Sturmian bounds for H₆⁵⁺ as a piece of the face-centred cubic lattice

Nuclei 1–6, each of charge 1, are fixed at (0,0,0), (0,2,0), (1,1,0), (2,1,1), (3,0,1) and (3,2,1), in units of 2.5/√2. An electron in ℝ³, at distances r₁, …, r₆ from them, has H = −½Δ − 1/r₁ − … − 1/r₆ in atomic units. We enclose its ground energy E.

Bounds are rounded outwards (lower ones down, upper ones up), and the ratios Mv/v up for E's lower bound and down for its upper one. Gaps and percentages of −E come from the printed bounds.

The point group C₂h makes the sites within {1,2,5,6} and {3,4} equivalent. The table gives the distances Rᵢⱼ, the potential of the other charges Zⱼ, and ⟨H⟩ (rounded up) in each nucleus's own 1s orbital. Distances, overlaps and matrices are shown rounded, but used unrounded.
site | to 1 | to 2 | to 3 | to 4 | to 5 | to 6 | Σ Zⱼ/Rᵢⱼ | 1s energy
1 | 0 | 3.54 | 2.5 | 4.33 | 5.59 | 6.61 | 1.24 | −1.73
3 | 2.5 | 2.5 | 0 | 2.5 | 4.33 | 4.33 | 1.66 | −2.13
Site 3 gives E ≤ −2.13, and merging all 6 units of charge gives E ≥ −18.

In the inner product of −½Δ + k²/2, k/rᵢ = Σₙ Pᵢₙ/n, where Pᵢₙ projects on the n² Sturmians of shell n about site i (hydrogen orbitals, all with exponent k). So H ≥ −k²/2 exactly when K = Σ ZᵢPᵢₙ/n is at most k (Birman–Schwinger). Past shell N, replacing 1/n by 1/(N+1) raises K and gives a lower bound on E, while replacing it by 0 gives an upper bound. As Σₙ Pᵢₙ = 1, either leaves a finite matrix.

For N = 1, K ≤ 3 + ½Σ ZᵢPᵢ₁, and that sum's nonzero eigenvalues are those of Mᵢⱼ = S(Rᵢⱼ)Zⱼ, with the overlap S(R) = (1+kR)e^(−kR). For a positive v, the top one lies between the least and greatest (Mv)ᵢ/vᵢ (Collatz–Wielandt). At k = 3.55, S(2.5) = 0.0014 and the rest are under 0.0005. With v = 1 the greatest ratio is 1.005. So K ≤ 3 + 1.005/2 ≤ 3.55, and E ≥ −6.30125.
For the upper bound, K ≥ Σ ZᵢPᵢ₁. At k = 1.33, S(2.5) = 0.156, S(3.54) = 0.052, S(4.33) = 0.021, S(5.59) = 0.0050 and S(6.61) = 0.0015. Here are M, with its columns summed over equivalent sites, and a v:
M | 1,2,5,6 | 3,4 | v | Mv/v
1 | 1.058 | 0.177 | 1 | 1.412
3 | 0.354 | 1.156 | 2 | 1.332
So K reaches 1.332 ≥ 1.33, and E ≤ −0.88445.

More shells, with k tuned, give these bounds in interval arithmetic. Only functions invariant under C₂h are needed, as the ground state is positive.
N | functions | tail 6/(N+1) | lower | upper | gap/(−E) | time
1 | 2 | 3 | −6.14 | −0.90 | 233% | 10 ms
2 | 9 | 2 | −3.60 | −1.24 | 105% | 10 ms
3 | 24 | 3/2 | −2.71 | −1.60 | 49% | 10 ms
4 | 50 | 6/5 | −2.42 | −1.89 | 24% | 20 ms
6 | 147 | 6/7 | −2.29 | −2.17 | 5.3% | 30 ms
8 | 324 | 2/3 | −2.266 | −2.230 | 1.6% | 90 ms
12 | 1014 | 6/13 | −2.257 | −2.246 | 0.49% | 1.0 s
15 | 1920 | 3/8 | −2.2552 | −2.2499 | 0.24% | 4.5 s
From N = 8 to 15 the gap falls like N^−3.0. The upper bound passes site 3's −2.13 by N = 6. An uncertified Ritz calculation in 294 Gaussians gives −2.2532.

A cut only misprices the weight beyond it. Here, uncertified, are the N = 15 trial state's weights ⟨Pᵢₙ⟩ in percent, the Gaussians' ⟨1/rᵢ⟩ = −∂E/∂Zᵢ, and the same derivative of the N = 2 lower bound.
site | n=1 | 2 | 3 | 4 | 5 | 6 | n>6 | ⟨1/rᵢ⟩ | at N=2
1 | 1.9 | 5.7 | 15.9 | 25.8 | 21.6 | 12.6 | 16.5 | 0.326 | 1.01
3 | 32.5 | 24.9 | 18.0 | 14.8 | 6.3 | 1.3 | 2.2 | 0.739 | 1.46
So ⟨−½Δ⟩ ≈ −2.253 + 4×0.326 + 2×0.739 ≈ 0.53. Cutting only some sites from 8 shells to 2 drops the lower bound from −2.266 to −3.218 for {1,2,5,6} (42% of −E) and −2.379 for {3,4} (5.0%).

Changing the charge of {3,4}, at N = 8:
charge | E
0.25 | [−1.412, −1.374]
0.5 | [−1.639, −1.612]
0.75 | [−1.920, −1.897]
1 | [−2.266, −2.230]
1.25 | [−2.675, −2.606]
1.5 | [−3.15, −3.01]
E is concave in it, with slope −2⟨1/r₃⟩. So the chords from 1 to 0.75 and 1.25 prove 0.62 ≤ ⟨1/r₃⟩ ≤ 0.890.